A Delsarte–Yudin test of an eigenspace embedding of the point graph of a generalized quadrangle of order (2, 2) with all antipodes as a ground state of −ln r on S⁸

N = 30 classical particles lie on the unit sphere in ℝ⁹, and r is the chord between two. The energy E sums −ln r over all 435 pairs, and E₀ is its minimum. The candidate is the vertices of the point graph of a generalized quadrangle of order (2, 2), which is distance-regular with intersection array {6, 4; 1, 3}, projected on the eigenspace 1 of its adjacency matrix and normalized, together with their negatives.

Bounds are rounded outwards (lower ones down, upper ones up). Unlike other decimals, differences from a bound (also as percentages) use its printed value, and shares of the slack are rounded so that they add up.

A vertex has 6, 8 others at graph distances 1, 2. The eigenvalue equation for the inner products t_i at distance i reads 6t₁ = 1, 1 + t₁ + 4t₂ = t₁, so they are 1/6, −1/4. Their squares sum to 5/3 over all vertices, which confirms the dimension 15/(5/3) = 9. The negatives repeat each count with the opposite sign.

With t = x·y = 1 − r²/2, a pair has f(t) = −½ ln(2 − 2t). The zonal polynomials of S⁸ are P₁ = t, P₂ = (9t² − 1)/8, P₃ = (11t³ − 3t)/8, P₄ = (143t⁴ − 66t² + 3)/80, … Decimals are calculated from unrounded values, and then rounded.
t | partners n | f | P₂ | P₃ | P₄
−1 | 1 | −0.693147 | 1 | −1 | 1
−1/4 | 8 | −0.458145 | −7/128 | 37/512 | −29/4096
−1/6 | 6 | −0.423649 | −3/32 | 97/1728 | 331/20736
1/6 | 6 | −0.255413 | −3/32 | −97/1728 | 331/20736
1/4 | 8 | −0.202733 | −7/128 | −37/512 | −29/4096
So E/N = ½ Σ n f = −5.02727. The candidate's structure factors S_k = 1 + Σ n P_k are S₁ = 0, S₂ = 0, S₃ = 0, S₄ = 14365/6912, so it's a 3-design. Any configuration's S_k are sums of squares, and for h = Σ c_k P_k,
2E/N = 30c₀ − h(1) + Σ n (f − h) + Σ_(k≥1) c_k S_k.
A bound needs h ≤ f and c₁, c₂, … ≥ 0.

In an ideal 3-design, the 29 partners would have Σt = −1, Σt² = 7/3, Σt³ = −1. Gauss quadrature puts them at the roots of 15t² + 6t − 1, that is at −0.5266, 0.1266, with weights 7.15, 21.85. Let h touch f nearby. The divided differences of f at −1/2, −1/2, 1/7, 1/7 are
order 0: −0.549306, −0.549306, −0.269498, −0.269498
order 1: 0.333333, 0.435257, 0.583333
order 2: 0.158547, 0.230341
order 3: 0.111679
Newton's products expand as
t + 1/2 = 1/2 + P₁
(t + 1/2)² = 13/36 + P₁ + (8/9) P₂
(t + 1/2)²(t − 1/7) = 5/84 + (117/308) P₁ + (16/21) P₂ + (8/11) P₃
So h = −0.318739 + 0.534304 P₁ + 0.22602 P₂ + 0.0812214 P₃. The slack f − h = (t + 1/2)²(t − 1/7)² f⁽⁴⁾(ξ)/24 is nonnegative, like every derivative of f. Hence E₀/N ≥ (30c₀ − h(1))/2 ≈ (30 × (−0.318739) − 0.52281)/2, and
−5.0425 ≤ E₀/N ≤ −5.0272.

These bounds differ by 0.0153, which is 3.2% of the 0.483 saved over random positions. Of the slack, 49.6% comes from t = −1, 17.4% from t = −1/4, 15.2% from t = −1/6, 0.5% from t = 1/6 and 17.3% from t = 1/4. The candidate is not a ground state: numerical descent reaches a verified E/N ≤ −5.0374, which is below the candidate's E/N by 0.0101, or 66% of the gap. So −5.0425 ≤ E₀/N ≤ −5.0374.

Lower degrees give −5.28 (degree 1, contacts at −0.034) and −5.094 (degree 2, contacts at −1, 0.048).